Raising a lower bound with many small moment matrices: one C–C σ bond and one C–F σ bond of the molecule C=NC(C)F

The molecule C₃H₆FN (SMILES C=NC(C)F, with its heavy atoms numbered from the left). Bond lengths in Å: C3–C4 1.52; C3–F 1.40. We keep 4 electrons in 4 atom-centred combinations of RHF/6-31G orbitals, and freeze the other 36. They are 1 = sp(C3→F), 2 = sp(F→C3), 3 = sp(C3→C4), 4 = sp(C4→C3).

Let a_p and b_p remove an up and a down electron from orbital p, and E_pq = a_p†a_q + b_p†b_q. Then H = Σ h_pq E_pq + ½ Σ (pq|rs) (E_pq E_rs − δ_qr E_ps) is defined by these rounded integrals, with h_pq = h_qp and (pq|rs) = (qp|rs) = (rs|pq). Any others are set to zero. That can drop small repulsion integrals, apart from their mean field, which we add to h. With that and the rounding, this H is only a model of the active space. Energies are in millihartree.
h11 = −1917, h22 = −2385, h33 = −1932, h44 = −1539, h12 = −507, h13 = −148, h14 = −36, h23 = −49, h24 = −30, h34 = −463
(11|11) = 731, (11|22) = 519, (11|33) = 642, (11|44) = 365, (22|22) = 1124, (22|33) = 390, (22|44) = 266, (33|33) = 820, (33|44) = 487, (44|44) = 770
(12|12) = 16, (13|13) = 65, (14|14) = 3, (23|23) = 3, (34|34) = 14
(11|12) = 30, (11|13) = 29, (11|14) = 11, (11|23) = 3, (11|34) = −4, (22|12) = 13, (22|13) = 37, (22|14) = 10, (22|23) = −23, (22|24) = 2, (22|34) = −2, (33|12) = 2, (33|13) = 17, (33|23) = 9, (33|34) = 20, (44|13) = 12, (44|14) = −20, (44|23) = 5, (44|34) = 19
(12|13) = 9, (13|14) = −2, (13|23) = −4, (13|34) = 3

E₀ is the lowest energy of this finite-basis H for 4 electrons with total spin 0. ⟨H⟩ is linear in the moments γ_pq = ⟨E_pq⟩ and Γ(pq|rs) = ⟨E_pq E_rs⟩ − δ_qr γ_ps, the spin-free one- and two-electron reduced density matrices (RDMs). As H is real, we can take the state to be real, with γ_pq = γ_qp and Γ(pq|rs) = Γ(rs|pq) = Γ(qp|sr). Minimizing ⟨H⟩ over all values of the moments that meet a chosen set of necessary conditions is a semidefinite program, and gives a lower bound (the variational 2-RDM method, or bootstrap).

Our operators are the excitations E_pq, the triplet excitations M_pq = √6 b_p†a_q, the singlet pairs S_pq = b_q a_p + b_p a_q, the triplet pairs T_pq = √6 a_q a_p, the hole pairs S† and T†, and c_p = √2 a_p and c†. The square roots only clear fractions. Averaging a state over all directions of its spin leaves γ and Γ unchanged, so we always do so, for trial states too. Then γ and Γ determine the averages of our operators' products. Normal ordering gives
⟨E_pq†E_rs⟩ = δ_pr γ_qs + Γ(qp|rs)
⟨M_pq†M_rs⟩ = 3δ_pr γ_qs − Γ(qp|rs) − 2Γ(qs|rp)
⟨S_pq†S_rs⟩ = Γ(pr|qs) + Γ(ps|qr)
⟨T_pq†T_rs⟩ = Γ(pr|qs) − Γ(ps|qr)
For holes, add 2δ_pq w_rs + 2δ_rs w_pq − δ_ps w_rq − δ_rq w_ps to each Γ(pq|rs), where w = δ − γ.

The N-representability conditions that we impose are:
- Sum rules, two for the number of electrons and one for the total spin: R = Σ γ_pp − 4, R_pq = Σ_r Γ(pq|rr) − 3γ_pq and V_pq = Σ_r Γ(pr|rq) are zero.
- Box bounds: 0 ≤ γ_pp ≤ 2, 0 ≤ Γ(pp|qq) ≤ 4, and any other γ is within ±1 and Γ within ±2.
- ⟨A†A⟩ ≥ 0 for each single operator A above.
- The square O†O has ⟨O†O⟩ ≥ 0 for every real combination O of the operators in a chosen basis, so that their moment matrix ⟨A†B⟩ is positive semidefinite. It has a block for each type of operator, and the constant 1 counts as type E. Complete blocks give the P (S, T), Q (S†, T†) and G (E, M) conditions.

This H is small enough to diagonalize, so we do that first. To make a trial state, we take the main kets of the exact lowest state, and optimize and round their amplitudes. This trial state, which we don't normalize, gives an upper bound. In its kets, pq creates the singlet pair a_p†b_q† + a_q†b_p†, and pp creates a_p†b_p†.
ψ = 200|22 34⟩ + 181|22 33⟩ + 157|22 44⟩ + 148|12 34⟩ + 124|12 33⟩ + 121|12 44⟩ + 71|11 34⟩ + 62|11 44⟩ + 58|11 33⟩ − 9|24 33⟩ − 6|11 22⟩ − 5|11 24⟩ + 5|23 44⟩ + 4|13 24⟩ − 3|11 23⟩ + 3|14 22⟩ − 3|14 33⟩
Its energy is U ≈ −6773.586, and its correlation energy, counted from the determinant of its most occupied natural orbitals, is 29. The orbitals hold 0.60, 1.40, 1.03 and 0.97 electrons. By the gap we mean U minus the lower bound, and by a gain or loss a rise or fall of the lower bound. We also solve with complete blocks beforehand, and use that bound and E₀ to judge our progress and decide when to stop.

We start with these operators in the basis:
Complete blocks: S, T
The bound is then −7240.

Small matrices are cheaper than large ones, so instead of enlarging that basis we now choose small sets of operators of one type, and require each set's own moment matrix to be positive semidefinite. Sets may overlap. A step can start a new set, extend one, or merge two, and its cost is the number of new entries below the diagonal. At each step we look for moves that would rule out the current minimizer, and shortlist them by cheap estimates that use ψ. We try each candidate by solving again, and keep the one that gains most for its cost. Those that we show or work through are picked afterwards: the best of each sort of move, and a random sample of the others. Choices are made before rounding, and ties or very near ties are broken arbitrarily. Gains, losses and computed bounds follow from the rounded gaps, so a very small gain or loss shows as zero. Moments, matrix entries, weights and other diagnostics are each rounded from unrounded values, so they can disagree in the last digits, or show as zero when small. Numbers are computed in floating point unless they are called proved. Proved bounds are rounded outwards, and the windows between them come from the printed numbers, as do percentages. By the minimizer we mean the optimal moments, taken near their analytic centre if they aren't unique.

Step 1, showing only what we keep:
step | gap | choice | cost | gain
1 | 466 | start {S12†, S22†} | 1 | 388

The dual solution is a certificate: it writes ⟨H⟩ as the bound plus nonnegative terms, such as weighted squares. A term's slack is its value in ψ, so the slacks add up to the gap and show where the bound, or ψ, falls short. In a tight certificate, an operator's square can therefore have a large weight only if the operator nearly annihilates ψ. A certificate's split into squares isn't unique, so squares that we quote in different places can come from different splits.

Step 2. The gap is 78.4. We try 19 candidates, and show 4.
Slack in each block or other part of the certificate, leaving out any that rounds to zero: S 59, S† 3, T 16.
Terms with most slack, taking at most one from each block: the square of S11 + 0.54 S13 − 0.38 S14 + 0.35 S23 + … with weight 80 has 26; the square of T24 − 0.92 T14 − 0.9 T34 + 0.62 T13 + … with weight 29 has 12.
The off-diagonal moments that lower the minimizer's energy most, relative to ψ, are γ13 = 0.15 (0.02 in ψ; coefficient −296 in ⟨H⟩, counting every term with this moment), Γ(13|22) = −0.27 (0.03 in ψ; coefficient 74 in ⟨H⟩) and γ12 = 0.916 (0.901 in ψ; coefficient −1014 in ⟨H⟩).
candidate | a violated O | ⟨O†O⟩ | in ψ | cost | gain
add S14† to {S12†, S22†} | S22† + 0.8 S14† + 0.6 S12† | −1.7 | 0.49 | 2 | 24.2
start {M23, M32, M42} | M23 − 0.9 M42 − 0.8 M32 | −5.4 | 1.0 | 3 | 15.9
start {S14†, S22†} | S22† + 0.8 S14† | −0.67 | 0.69 | 1 | 9.3
start {S34†, S44†} | S44† + 0.7 S34† | −0.73 | 0.037 | 1 | 27.7
We start {S34†, S44†}.

Step 3. The gap is 50.7. We try 21 candidates, and show 8.
Terms with most slack: the square of S11 + 0.86 S24 − 0.76 S23 + 0.54 S33 + … with weight 43 has 19; the square of T14 − 0.83 T24 − 0.54 T13 − 0.36 T34 + … with weight 49 has 7.
candidate | a violated O | ⟨O†O⟩ | in ψ | cost | gain
merge {S12†, S22†} and {S34†, S44†} | S22† + 0.8 S34† + 0.8 S44† | −3.7 | 0.23 | 4 | 11.9
add S33† to {S12†, S22†} | S22† + 0.8 S33† | −1.0 | 0.72 | 2 | 12.2
add S12† to {S34†, S44†} | S12† + S44† + 0.9 S34† | −2.8 | 1.0 | 2 | 11.9
start {E23, E41} | E23 + E41 | −0.74 | 0.64 | 1 | 7.2
start {E23, E42} | E23 + 0.7 E42 | −0.37 | 0.66 | 1 | 4.3
start {M23, M41} | M23 − M41 | −1.9 | 1.8 | 1 | 6.5
start {M23, M42} | M23 − 0.7 M42 | −1.0 | 2.0 | 1 | 3.9
start {M24, M32, M42} | M24 − M32 − 0.8 M42 | −5.5 | 1.0 | 3 | 10.7
We start {E23, E41}.

Step 4. The gap is 43.5. We try 18 candidates, and show 7.
Slack by part: E 6.9, S 26.8, S† 0.4, T 9.4.
The minimizer has Γ(14|44) = 0.23 (0.00 in ψ; coefficient −40 in ⟨H⟩) and Γ(14|43) = 0.29 (−0.02 in ψ; coefficient 0 in ⟨H⟩). For A = S44†, B = S34† and C = S14†,
⟨A†A⟩ = 4 − 4γ44 + 2Γ(44|44) = 0.82
⟨A†B⟩ = −2γ34 + 2Γ(34|44) = −1.00, ⟨B†B⟩ = 2 − γ33 − γ44 + Γ(33|44) + Γ(34|43) = 1.22
⟨A†C⟩ = −2γ14 + 2Γ(14|44) = 0.45, ⟨B†C⟩ = −γ13 + Γ(13|44) + Γ(14|43) = 0.58, ⟨C†C⟩ = 2 − γ11 − γ44 + Γ(11|44) + Γ(14|41) = 0.75
So O = A + 0.9B − 0.8C has ⟨O†O⟩ = −1.1, against 0.48 in ψ.
candidate | a violated O | ⟨O†O⟩ | in ψ | cost | gain
add E31 to {E23, E41} | E41 + 0.9 E23 + 0.7 E31 | −0.46 | 0.31 | 2 | 3.7
add E32 to {E23, E41} | E41 + 0.9 E23 + 0.7 E32 | −0.50 | 0.29 | 2 | 3.8
add S14† to {S34†, S44†} | S44† + 0.9 S34† − 0.8 S14† | −1.1 | 0.48 | 2 | 8.9
add S23† to {S34†, S44†} | S23† − 0.9 S44† − 0.8 S34† | −2.1 | 0.31 | 2 | 7.2
add S24† to {S34†, S44†} | S24† − 0.9 S44† − 0.8 S34† | −1.8 | 0.29 | 2 | 9.1
start {S22†, S23†} | S22† + 0.9 S23† | −1.0 | 0.48 | 1 | 3.1
start {S22†, S24†} | S22† + S24† | −1.1 | 0.54 | 1 | 3.5
We add S24† to {S34†, S44†}.

Step 5. The gap is 34.4. We try 18 candidates, and show 6.
Terms with most slack: the square of S24 + 0.79 S11 − 0.78 S14 − 0.66 S34 + … with weight 72 has 8; the square of T24 − 0.99 T14 + 0.84 T13 − 0.56 T23 + … with weight 27 has 6; the square of E41 + 0.98 E23 with weight 8.9 has 6.
Off the diagonal, the energy is lowered most by γ13 = 0.058 (0.025 in ψ; coefficient −296 in ⟨H⟩), Γ(13|13) = −0.11 (−0.01 in ψ; coefficient 65 in ⟨H⟩) and Γ(22|23) = 0.08 (0.01 in ψ; coefficient −46 in ⟨H⟩).
The minimizer has Γ(23|23) = −0.25 (0.00 in ψ; coefficient 3 in ⟨H⟩) and Γ(23|24) = −0.29 (0.00 in ψ; coefficient 0 in ⟨H⟩). For A = S22†, B = S33† and C = S34†,
⟨A†A⟩ = 4 − 4γ22 + 2Γ(22|22) = 0.23
⟨A†B⟩ = 2Γ(23|23) = −0.50, ⟨B†B⟩ = 4 − 4γ33 + 2Γ(33|33) = 0.61
⟨A†C⟩ = 2Γ(23|24) = −0.58, ⟨B†C⟩ = −2γ34 + 2Γ(33|34) = −0.98, ⟨C†C⟩ = 2 − γ33 − γ44 + Γ(33|44) + Γ(34|43) = 1.23
So O = A + B + 0.8C has ⟨O†O⟩ = −1.9, against 0.21 in ψ.
candidate | a violated O | ⟨O†O⟩ | in ψ | cost | gain
merge {S12†, S22†} and {S24†, S34†, S44†} | S22† + 0.8 S34† + 0.8 S44† − 0.2 S24† | −1.4 | 0.24 | 6 | 3.8
add S33† to {S12†, S22†} | S22† + 0.7 S33† + 0.5 S12† | −0.66 | 0.38 | 2 | 3.9
start {E14, E24, E31} | E24 + 0.8 E14 + 0.6 E31 | −0.22 | 0.13 | 3 | 3.6
start {E23, E32, E42} | E23 + E32 + 0.9 E42 | −0.77 | 0.33 | 3 | 3.3
start {M24, M32, M42} | M32 − 0.8 M24 + 0.8 M42 | −1.5 | 0.66 | 3 | 3.6
start {S22†, S33†, S34†} | S22† + S33† + 0.8 S34† | −1.9 | 0.21 | 3 | 5.6
We add S33† to {S12†, S22†}.

Step 6. The gap is 30.5. We try 18 candidates, and show 6.
The minimizer has Γ(22|44) = 1.13 (1.34 in ψ) and Γ(14|32) = −0.30 (−0.44 in ψ; coefficient 0 in ⟨H⟩). For A = S24† and B = S13†,
⟨A†A⟩ = 2 − γ22 − γ44 + Γ(22|44) + Γ(24|42) = 0.233
⟨A†B⟩ = Γ(12|34) + Γ(14|32) = 0.423, ⟨B†B⟩ = 2 − γ11 − γ33 + Γ(11|33) + Γ(13|31) = 0.66
So O = A − 0.6B has ⟨O†O⟩ = −0.037, against 0.020 in ψ.
candidate | a violated O | ⟨O†O⟩ | in ψ | cost | gain
add S33† to {S24†, S34†, S44†} | S33† + 0.7 S34† | −0.18 | 0.017 | 3 | 1.9
start {E13, E14} | E14 − 0.8 E13 | −0.018 | 0.041 | 1 | 0.9
start {M13, M23} | M23 + 0.6 M13 | −0.18 | 0.031 | 1 | 1.3
start {M32, M41, M42} | M32 + M41 + 0.3 M42 | −0.19 | 0.10 | 3 | 1.0
start {M33, M34} | M34 − 0.7 M33 | −0.057 | 0.025 | 1 | 2.4
start {S13†, S24†} | S24† − 0.6 S13† | −0.037 | 0.020 | 1 | 1.1
We start {M33, M34}.

Step 7. The gap is 28.10. We try 18 candidates, and show 6.
Slack by part: M 0.4, S 15.3, S† 0.8, T 11.6.
The minimizer has Γ(33|34) = 0.486 (0.510 in ψ; coefficient 40 in ⟨H⟩). For A = M34, B = M33 and C = M31,
⟨A†A⟩ = 3γ44 − 2Γ(33|44) − Γ(34|43) = 1.116
⟨A†B⟩ = 3γ34 − 3Γ(33|34) = 1.450, ⟨B†B⟩ = 3γ33 − 3Γ(33|33) = 1.883
⟨A†C⟩ = 3γ14 − Γ(13|34) − 2Γ(14|33) = −0.021, ⟨B†C⟩ = 3γ13 − 3Γ(13|33) = 0.14, ⟨C†C⟩ = 3γ11 − 2Γ(11|33) − Γ(13|31) = 1.14
So O = A − 0.8B + 0.1C has ⟨O†O⟩ = −0.014, against 0.0075 in ψ.
candidate | a violated O | ⟨O†O⟩ | in ψ | cost | gain
add M31 to {M33, M34} | M34 − 0.8 M33 + 0.1 M31 | −0.014 | 0.0075 | 2 | 0.71
add M32 to {M33, M34} | M34 − 0.8 M33 + 0.1 M32 | −0.010 | 0.017 | 2 | 0.48
start {E21, E22, E33} | E22 − 0.9 E21 − 0.6 E33 | −0.15 | 0.15 | 3 | 6.87
start {M14, M23} | M23 + 0.6 M14 | −0.085 | 0.069 | 1 | 0.45
start {M14, M31, M41} | M41 + 0.8 M31 − 0.1 M14 | −0.14 | 0.069 | 3 | 0.64
start {S33†, S34†} | S33† + 0.8 S34† | −0.082 | 0.0024 | 1 | 0.37
We start {E21, E22, E33}.

Step 8. The gap is 21.23. We try 18 candidates, and show 6.
candidate | a violated O | ⟨O†O⟩ | in ψ | cost | gain
add E34 to {E21, E22, E33} | E33 − 0.8 E22 + 0.7 E21 − 0.6 E34 | −0.050 | 0.056 | 3 | 3.06
add S11† to {S12†, S22†, S33†} | S12† + 0.8 S11† | −0.17 | 0.013 | 3 | 1.46
start {M11, M13, M23} | M23 + 0.6 M13 − 0.1 M11 | −0.14 | 0.043 | 3 | 0.62
start {M13, M23, M41} | M23 + 0.6 M13 − 0.2 M41 | −0.14 | 0.067 | 3 | 0.59
start {M14, M23} | M23 + 0.7 M14 | −0.091 | 0.072 | 1 | 0.41
start {S11†, S12†} | S12† + 0.8 S11† | −0.17 | 0.013 | 1 | 1.23
We start {S11†, S12†}.

Step 9. The gap is 20.00. We try 22 candidates, and show 5.
Off the diagonal, the energy is lowered most by γ13 = 0.053 (0.025 in ψ; coefficient −296 in ⟨H⟩), Γ(13|13) = −0.05 (−0.01 in ψ; coefficient 65 in ⟨H⟩), Γ(22|23) = 0.07 (0.01 in ψ; coefficient −46 in ⟨H⟩) and Γ(14|44) = 0.06 (0.00 in ψ; coefficient −40 in ⟨H⟩).
The minimizer has γ11 = 0.624 (0.600 in ψ) and Γ(12|14) = −0.04 (0.00 in ψ; coefficient 0 in ⟨H⟩). For A = S12†, B = S11† and C = S24†,
⟨A†A⟩ = 2 − γ11 − γ22 + Γ(11|22) + Γ(12|21) = 1.04
⟨A†B⟩ = −2γ12 + 2Γ(11|12) = −1.337, ⟨B†B⟩ = 4 − 4γ11 + 2Γ(11|11) = 1.71
⟨A†C⟩ = −γ14 + Γ(12|24) + Γ(14|22) = −0.11, ⟨B†C⟩ = 2Γ(12|14) = −0.09, ⟨C†C⟩ = 2 − γ22 − γ44 + Γ(22|44) + Γ(24|42) = 0.27
So O = A + 0.8B + 0.5C has ⟨O†O⟩ = −0.12, against 0.066 in ψ.
candidate | a violated O | ⟨O†O⟩ | in ψ | cost | gain
merge {S24†, S34†, S44†} and {S11†, S12†} | S12† + S44† + 0.9 S34† + 0.8 S11† | −0.48 | 0.013 | 6 | 1.79
add E34 to {E21, E22, E33} | E33 + 0.8 E21 − 0.8 E22 − 0.7 E34 | −0.049 | 0.034 | 3 | 2.73
add M32 to {M33, M34} | M34 − 0.8 M33 + 0.1 M32 | −0.0087 | 0.017 | 2 | 0.52
start {M14, M33, M44} | M33 + M44 + 0.2 M14 | −0.054 | 0.073 | 3 | 0.73
start {M14, M34, M44} | M34 + 0.8 M44 + 0.2 M14 | −0.072 | 0.066 | 3 | 1.15
We add E34 to {E21, E22, E33}.

Step 10. The gap is 17.27. We try 19 candidates, and show 7.
The minimizer has γ11 = 0.623 (0.600 in ψ) and Γ(12|14) = −0.04 (0.00 in ψ; coefficient 0 in ⟨H⟩). For A = S12†, B = S11† and C = S24†,
⟨A†A⟩ = 2 − γ11 − γ22 + Γ(11|22) + Γ(12|21) = 1.04
⟨A†B⟩ = −2γ12 + 2Γ(11|12) = −1.339, ⟨B†B⟩ = 4 − 4γ11 + 2Γ(11|11) = 1.72
⟨A†C⟩ = −γ14 + Γ(12|24) + Γ(14|22) = −0.11, ⟨B†C⟩ = 2Γ(12|14) = −0.08, ⟨C†C⟩ = 2 − γ22 − γ44 + Γ(22|44) + Γ(24|42) = 0.28
So O = A + 0.8B + 0.5C has ⟨O†O⟩ = −0.11, against 0.066 in ψ.
candidate | a violated O | ⟨O†O⟩ | in ψ | cost | gain
merge {S24†, S34†, S44†} and {S11†, S12†} | S12† + S44† + 0.8 S11† + 0.8 S34† | −0.45 | 0.018 | 6 | 1.49
add E11 to {E21, E22, E33, E34} | E21 − 0.8 E22 + 0.2 E11 + 0.1 E33 | −0.013 | 0.017 | 4 | 1.51
add M43 to {M33, M34} | M43 + 0.9 M33 | −0.087 | 0.0045 | 2 | 0.88
start {M12, M22} | M22 + 0.8 M12 | −0.059 | 0.021 | 1 | 0.60
start {M12, M22, M41} | M22 + 0.8 M12 − 0.3 M41 | −0.16 | 0.072 | 3 | 1.78
start {M43, M44} | M43 − 0.8 M44 | −0.019 | 0.015 | 1 | 0.96
start {S13†, S23†} | S23† + 0.7 S13† | −0.033 | 0.011 | 1 | 0.28
We start {M43, M44}.

Step 11. The gap is 16.31. We try 21 candidates, and show 7.
Slack by part: E 2.6, M 0.6, S 10.4, S† 0.9, T 1.8.
Terms with most slack: the square of S14 − 0.76 S11 − 0.63 S24 + 0.59 S22 + … with weight 56 has 4.9; the square of E33 + 0.87 E21 − 0.84 E22 − 0.68 E34 with weight 77 has 2.6.
The minimizer has Γ(12|14) = −0.04 (0.00 in ψ; coefficient 0 in ⟨H⟩) and Γ(12|24) = −0.10 (−0.03 in ψ; coefficient 0 in ⟨H⟩). For A = S12†, B = S11† and C = S24†,
⟨A†A⟩ = 2 − γ11 − γ22 + Γ(11|22) + Γ(12|21) = 1.02
⟨A†B⟩ = −2γ12 + 2Γ(11|12) = −1.33, ⟨B†B⟩ = 4 − 4γ11 + 2Γ(11|11) = 1.76
⟨A†C⟩ = −γ14 + Γ(12|24) + Γ(14|22) = −0.12, ⟨B†C⟩ = 2Γ(12|14) = −0.08, ⟨C†C⟩ = 2 − γ22 − γ44 + Γ(22|44) + Γ(24|42) = 0.26
So O = A + 0.8B + 0.6C has ⟨O†O⟩ = −0.11, against 0.094 in ψ.
candidate | a violated O | ⟨O†O⟩ | in ψ | cost | gain
merge {S24†, S34†, S44†} and {S11†, S12†} | S12† + S44† + 0.8 S11† + 0.8 S34† | −0.58 | 0.018 | 6 | 1.55
merge {S12†, S22†, S33†} and {S11†, S12†} | S12† + 0.8 S11† + 0.13 S33† | −0.012 | 0.026 | 2 | 0.34
add M41 to {M43, M44} | M43 − 0.85 M44 − 0.1 M41 | −0.0073 | 0.0050 | 2 | 0.30
add S44† to {S12†, S22†, S33†} | S22† − 0.7 S33† + 0.7 S44† + 0.5 S12† | −0.081 | 0.0050 | 3 | 0.02
add S14† to {S11†, S12†} | S12† + 0.8 S11† + 0.2 S14† | −0.017 | 0.057 | 2 | 0.32
add S24† to {S11†, S12†} | S12† + 0.8 S11† + 0.6 S24† | −0.11 | 0.094 | 2 | 0.99
start {M34, M41, M44} | M34 + 0.8 M44 + 0.3 M41 | −0.075 | 0.078 | 3 | 0.58
We add S24† to {S11†, S12†}.

Step 12. The gap is 15.32. We try 22 candidates, and show 7.
candidate | a violated O | ⟨O†O⟩ | in ψ | cost | gain
merge {S12†, S22†, S33†} and {S11†, S12†, S24†} | S22† − 0.5 S24† − 0.3 S11† | −0.081 | 0.070 | 4 | 3.11
add E42 to {E21, E22, E33, E34} | E33 + 0.9 E21 − 0.84 E22 − 0.7 E34 + 0.2 E42 | −0.020 | 0.053 | 4 | 0.93
add E43 to {E21, E22, E33, E34} | E22 − 0.9 E21 − 0.8 E33 + 0.4 E34 − 0.2 E43 | −0.014 | 0.025 | 4 | 1.18
add S14† to {S24†, S34†, S44†} | S24† − S44† − 0.8 S34† + 0.7 S14† | −0.17 | 0.019 | 3 | 0.41
add S24† to {S12†, S22†, S33†} | S22† + 0.4 S12† − 0.4 S24† | −0.062 | 0.053 | 3 | 1.04
add S22† to {S11†, S12†, S24†} | S22† − 0.5 S24† − 0.3 S11† | −0.081 | 0.070 | 3 | 1.38
start {M12, M22, M32} | M22 + 0.8 M12 + 0.2 M32 | −0.095 | 0.068 | 3 | 0.91
We merge {S12†, S22†, S33†} and {S11†, S12†, S24†}.

Step 13. The gap is 12.21. We try 21 candidates, and show 5.
Slack by part: E 2.5, M 0.7, S 5.4, S† 2.2, T 1.4.
Terms with most slack: the square of S13 − 0.8 S23 + 0.67 S14 − 0.33 S12 + … with weight 83 has 2.6; the square of E21 + 0.97 E33 − 0.92 E22 − 0.65 E34 with weight 74 has 2.5.
The minimizer has Γ(33|44) = 0.603 (0.585 in ψ) and Γ(13|33) = −0.03 (0.01 in ψ; coefficient 34 in ⟨H⟩). For A = M43, B = M33 and C = M13,
⟨A†A⟩ = 3γ33 − 2Γ(33|44) − Γ(34|43) = 1.283
⟨A†B⟩ = −3Γ(33|34) = −1.531, ⟨B†B⟩ = 3γ33 − 3Γ(33|33) = 1.767
⟨A†C⟩ = −Γ(13|34) − 2Γ(14|33) = 0.07, ⟨B†C⟩ = −3Γ(13|33) = 0.08, ⟨C†C⟩ = 3γ33 − 2Γ(11|33) − Γ(13|31) = 2.26
So O = A + 0.9B − 0.1C has ⟨O†O⟩ = −0.047, against 0.030 in ψ.
candidate | a violated O | ⟨O†O⟩ | in ψ | cost | gain
merge {M33, M34} and {M43, M44} | M33 + 0.9 M43 + 0.3 M44 | −0.043 | 0.016 | 4 | 1.42
add M43 to {M33, M34} | M43 + 0.9 M33 | −0.042 | 0.0045 | 2 | 0.94
start {M12, M21} | M21 + 0.34 M12 | −0.012 | 0.0036 | 1 | 0.24
start {M13, M33, M43} | M43 + 0.9 M33 − 0.1 M13 | −0.047 | 0.030 | 3 | 0.98
start {M33, M43} | M43 + 0.9 M33 | −0.042 | 0.0045 | 1 | 0.85
We start {M33, M43}.

Step 14. The gap is 11.36. We try 23 candidates, and show 5.
Off the diagonal, the energy is lowered most by γ13 = 0.039 (0.025 in ψ; coefficient −296 in ⟨H⟩), Γ(22|23) = 0.05 (0.01 in ψ; coefficient −46 in ⟨H⟩), Γ(13|13) = −0.034 (−0.007 in ψ; coefficient 65 in ⟨H⟩) and Γ(14|44) = 0.05 (0.00 in ψ; coefficient −40 in ⟨H⟩).
candidate | a violated O | ⟨O†O⟩ | in ψ | cost | gain
merge {S24†, S34†, S44†} and {S11†, S12†, S22†, S24†, S33†} | S33† + 0.8 S12† + 0.8 S34† + 0.7 S11† − 0.3 S22† | −0.16 | 0.006 | 8 | 1.14
add E43 to {E21, E22, E33, E34} | E22 − 0.9 E21 − 0.83 E33 + 0.45 E34 − 0.2 E43 | −0.015 | 0.023 | 4 | 1.22
add M21 to {M43, M44} | M43 − 0.84 M44 + 0.2 M21 | −0.014 | 0.017 | 2 | 0.26
add S23† to {S11†, S12†, S22†, S24†, S33†} | S22† − 0.7 S23† − 0.7 S24† + 0.4 S12† | −0.12 | 0.010 | 5 | 0.62
start {M14, M34, M44} | M34 + 0.8 M44 + 0.1 M14 | −0.047 | 0.015 | 3 | 1.09
We start {M14, M34, M44}.

Step 15. The gap is 10.27. We try 23 candidates, and show 8.
The minimizer has Γ(33|44) = 0.600 (0.585 in ψ) and Γ(33|34) = 0.5070 (0.5098 in ψ; coefficient 40 in ⟨H⟩). For A = M34, B = M33 and C = M22,
⟨A†A⟩ = 3γ44 − 2Γ(33|44) − Γ(34|43) = 1.1182
⟨A†B⟩ = 3γ34 − 3Γ(33|34) = 1.4150, ⟨B†B⟩ = 3γ33 − 3Γ(33|33) = 1.7904
⟨A†C⟩ = −Γ(22|34) − 2Γ(23|42) = 0.003, ⟨B†C⟩ = −Γ(22|33) − 2Γ(23|32) = −0.098, ⟨C†C⟩ = 3γ22 − 3Γ(22|22) = 1.49
So O = A − 0.8B − 0.05C has ⟨O†O⟩ = −0.0044, against 0.0048 in ψ.
candidate | a violated O | ⟨O†O⟩ | in ψ | cost | gain
merge {S24†, S34†, S44†} and {S11†, S12†, S22†, S24†, S33†} | S22† − S33† − 0.8 S34† − 0.6 S11† − 0.3 S12† | −0.14 | 0.006 | 8 | 0.94
add E11 to {E21, E22, E33, E34} | E21 − 0.88 E22 + 0.66 E33 − 0.4 E34 + 0.1 E11 | −0.0039 | 0.026 | 4 | 0.42
add E43 to {E21, E22, E33, E34} | E21 − E22 + 0.8 E33 − 0.43 E34 + 0.1 E43 | −0.011 | 0.024 | 4 | 0.89
add M12 to {M33, M34} | M34 − 0.8 M33 + 0.06 M12 | −0.0085 | 0.010 | 2 | 0.37
add M22 to {M33, M34} | M34 − 0.8 M33 − 0.05 M22 | −0.0044 | 0.0048 | 2 | 0.22
add S14† to {S11†, S12†, S22†, S24†, S33†} | S12† + S24† + 0.7 S11† + 0.6 S14† | −0.077 | 0.014 | 5 | 0.34
add S23† to {S11†, S12†, S22†, S24†, S33†} | S22† − 0.7 S23† − 0.7 S24† + 0.5 S12† | −0.20 | 0.007 | 5 | 0.58
add S34† to {S11†, S12†, S22†, S24†, S33†} | S22† − 0.9 S33† − 0.7 S34† − 0.4 S11† | −0.10 | 0.007 | 5 | 0.70
We add E43 to {E21, E22, E33, E34}.

Steps 16 and 17, showing only what we keep:
step | gap | choice | cost | gain
16 | 9.38 | add E44 to {E21, E22, E33, E34, E43} | 5 | 1.08
17 | 8.30 | merge {M33, M34} and {M33, M43} | 1 | 0.95

We stop here to keep the program small. We end with 7 sets and 36 entries, for which the bound is −6780.94 and the gap is 7.35:
set | loss if removed
E23, E41 | 0.00
E21, E22, E33, E34, E43, E44 | 15.25
M43, M44 | 0.00
M14, M34, M44 | 0.36
M33, M34, M43 | 2.23
S24†, S34†, S44† | 0.49
S11†, S12†, S22†, S24†, S33† | 56.3
Merging all the sets of each type would take 59 entries and leave a gap of 6.08.

Completing every block, which gives all of P, Q and G, would leave a gap of 0.897. Adding the T1 and T2 conditions as well, ⟨O†O + OO†⟩ ≥ 0 for every cubic O, would leave 0.119.

For a proof in whole numbers, we take the conditions that we chose, and leave out operators or split blocks wherever that loses little. We then search for whole numbers near their sum-of-squares certificate for 20⟨H⟩, by lattice reduction and simulated annealing, having found nothing good enough for 4⟨H⟩ or 10⟨H⟩. Each Gram matrix Z below is given by its lower triangle. It is positive semidefinite, since in Gaussian elimination no pivot is negative, and a zero pivot has only zeros beside it, and so Σ Z_AB ⟨A†B⟩ ≥ 0.

E33: 2898
E34: −2169 1625
E44: −2049 1534 1456
E43: 1901 −1422 −1350 1253
E22: −740 547 518 −485 225
E21: 328 −238 −226 214 −126 88
Pivots: 2898, 1.6, 7.2, 0.36, 3.2, 0.18

M34: 486
M44: 390 313
M14: 30 24 2
Pivots: 486, 0.04, 0

M33: 1649
M43: 1113 757
M34: −863 −576 459
Pivots: 1649, 5.8, 0.07

S12: 3995
S13: −22 2602
S11: −2725 230 2244
S14: 34 −753 41 1819
S24: −278 119 −341 −752 1322
S23: 310 −1049 90 −107 −744 1316
S22: −2019 0 1215 0 380 −372 1097
S44: 0 0 15 −233 95 0 0 652
S34: 0 −39 −20 105 −40 34 0 −437 328
S33: −208 110 173 30 −26 −52 96 −83 16 70
Pivots: 3995, 2602, 368, 1557, 323, 7.8, 0.33, 15, 27, 0.15

S44†: 501
S34†: 427 364
S24†: −61 −52 8
Pivots: 501, 0.07, 0.57

S22†: 6099
S12†: 1347 3574
S11†: −1135 2160 1985
S24†: −326 309 341 62
S33†: −81 168 152 26 12
Pivots: 6099, 3277, 0.14, 0.27, 0.20

T34: 3820
T12: 0 2748
T23: 492 557 340
T14: −792 −492 −107 316
T13: 98 −262 −239 −93 271
T24: −152 −32 −124 −22 119 66
Pivots: 3820, 2748, 164, 8.9, 0.30, 0.01

Sum rules: −23305 R + 1203 R11 + 2000 R12 + 1974 R13 + 274 R14 − 1140 R22 + 688 R23 + 916 R24 + 8764 R33 + 1532 R34 + 3966 R44 − 2352 V11 + 1460 V12 − 1734 V13 + 2 V14 − 2237 V22 − 120 V23 − 1052 V24 + 1321 V33 + 1240 V34 + 911 V44
Subtract the averages of all these from 20⟨H⟩. For example, these coefficients of 20⟨H⟩ split as follows:
γ12: −20280 = −252 (E) − 14028 (S†) − 6000 (sum rules)
γ34: −18520 = −7038 (E) − 5178 (M) − 1708 (S†) − 4596 (sum rules)
Γ(13|31): 1300 = 2602 (S) − 271 (T) − 1031 (sum rules)
Γ(33|34): 800 = −536 (E) − 1500 (M) + 64 (S) + 2772 (sum rules)
Γ(34|44): 760 = 368 (E) − 2340 (M) − 1748 (S) + 1708 (S†) + 2772 (sum rules)
The remainder is −135624 + 2γ13 + Γ(11|11), which by the box bounds is at least −135626.
So E₀ ≥ −135626/20. The computed bound was −6780.94, so this shorter proof gives up 0.36.

With the trial state, we have proved −6781.30 ≤ E₀ ≤ −6773.58, a window of 7.72, or 27% of ψ's correlation energy. Our earlier diagonalization gave E₀ ≈ −6773.71, so the lower bound is off by 7.59 and the upper by 0.13.